Two proposed lower bounds for three attracting masses, 5, 7 and 9

In the 3D continuum (ħ = 1), three particles with masses 5, 7 and 9 have
H = p₁²/10 + p₂²/14 + p₃²/18 − 3/r₁₂ − 2/r₁₃ − 2/r₂₃.
E is the bottom of the spectrum at zero total momentum.
Test these claims.
(a) The local energy of exp(−35r₁₂/4 − 45r₁₃/7 − 63r₂₃/8) is −192/7 − (45/4)·cos θ₁ − (315/32)·cos θ₂ − (45/8)·cos θ₃, with θᵢ the angle at i. A triangle's cosines sum to at most 3/2, at 60°, so E ≥ −192/7 − (45/4 + 315/32 + 45/8)/2.
(b) With reduced masses 35/12, 45/14 and 63/16, no pair can lie below its own ground state, so E ≥ −105/8 − 45/7 − 63/8.

Final and intermediate bounds are rounded outwards (lower ones down, upper ones up) unless marked otherwise, with their coefficients rounded in the safe direction. The gap comes from the printed bounds.

1. A trial state. Any state's mean energy bounds E from above. Put r₁₂ = x + y, r₁₃ = x + z, r₂₃ = y + z, with volume r₁₂r₁₃r₂₃ dx dy dz. For the weight exp(−αx − βy − γz), let Π = αβγ. In units of 1/Π³, the overlap (the integral of 1) is 2(α + β + γ)(αβ + αγ + βγ) − 4Π, and the integral of 1/r₁₂ is 2α²β² + (α + β + γ)Π. By parts, ψ = e^(−F) has ⟨p²⟩ = ⟨∇²F⟩/2. Take ψ = exp(−2r₁₂ − 3r₁₃/2 − 2r₂₃).
ψ² has (α, β, γ) = (7, 8, 7), Π = 392 and overlap 2·22·161 − 4·392 = 5516. 1/r₁₂ gives 2·56² + 8624 = 14896, 1/r₁₃ gives 2·49² + 8624 = 13426 and 1/r₂₃ gives 2·56² + 8624 = 14896.
Then p₁² gives 2·14896 + (3/2)·13426 = 49931, p₂² gives 2·14896 + 2·14896 = 59584 and p₃² gives (3/2)·13426 + 2·14896 = 49931. The kinetic energy is 0.1·49931 + (1/14)·59584 + (1/18)·49931 = 541037/45 and the net attraction is 3·14896 + 2·13426 + 2·14896 = 101332.
Multiplying the exponents by λ gives ⟨H⟩ ≤ 2.1797λ² − 18.370λ. At λ ≈ 4.214, E ≤ −18.370²/(4·2.1797) ≤ −38.70.

2. A bound that holds. Each of these momenta is conjugate to its pair's separation, and is squared using p₁ + p₂ + p₃ = 0:
k₁₂ = 0.57p₁ − 0.43p₂, k₁₂² = 0.57p₁² + 0.43p₂² − 0.2451p₃²
k₁₃ = p₁/2 − p₃/2, k₁₃² = p₁²/2 − p₂²/4 + p₃²/2
k₂₃ = p₂/2 − p₃/2, k₂₃² = −p₁²/4 + p₂²/2 + p₃²/2
The kinetic energy is at least 0.128k₁₂² + 0.0939k₁₃² + 0.0797k₂₃², term by term:
p₁²: 0.57·0.128 + (1/2)·0.0939 − (1/4)·0.0797 ≤ 0.1
p₂²: 0.43·0.128 − (1/4)·0.0939 + (1/2)·0.0797 ≤ 1/14
p₃²: −0.2451·0.128 + (1/2)·0.0939 + (1/2)·0.0797 ≤ 1/18
As ak² − g/r ≥ −g²/(4a), E ≥ −(9/0.128 + 4/0.0939 + 4/0.0797)/4 ≥ −40.78.

3. The claims.
(a) comes to −40.78 (rounded up). That's true, as E ≥ −40.78, but the argument fails. With unequal weights the equilateral triangle isn't the worst: the cosine terms reach ((45/4)·(315/32)/(45/8) + (45/4)·(45/8)/(315/32) + (315/32)·(45/8)/(45/4))/2 ≈ 15.52, not 13.36.
(b) comes to −27.43 (rounded down), and is false: the trial state lies at least 11.27 below it. At zero total momentum the pairs' kinetic energies add up to the total only with the weights (mᵢ + mⱼ)/21, which are 4/7, 2/3 and 16/21.

Result: −40.78 ≤ E ≤ −38.70. The gap is 5.4% of the trial state's total binding, 38.70.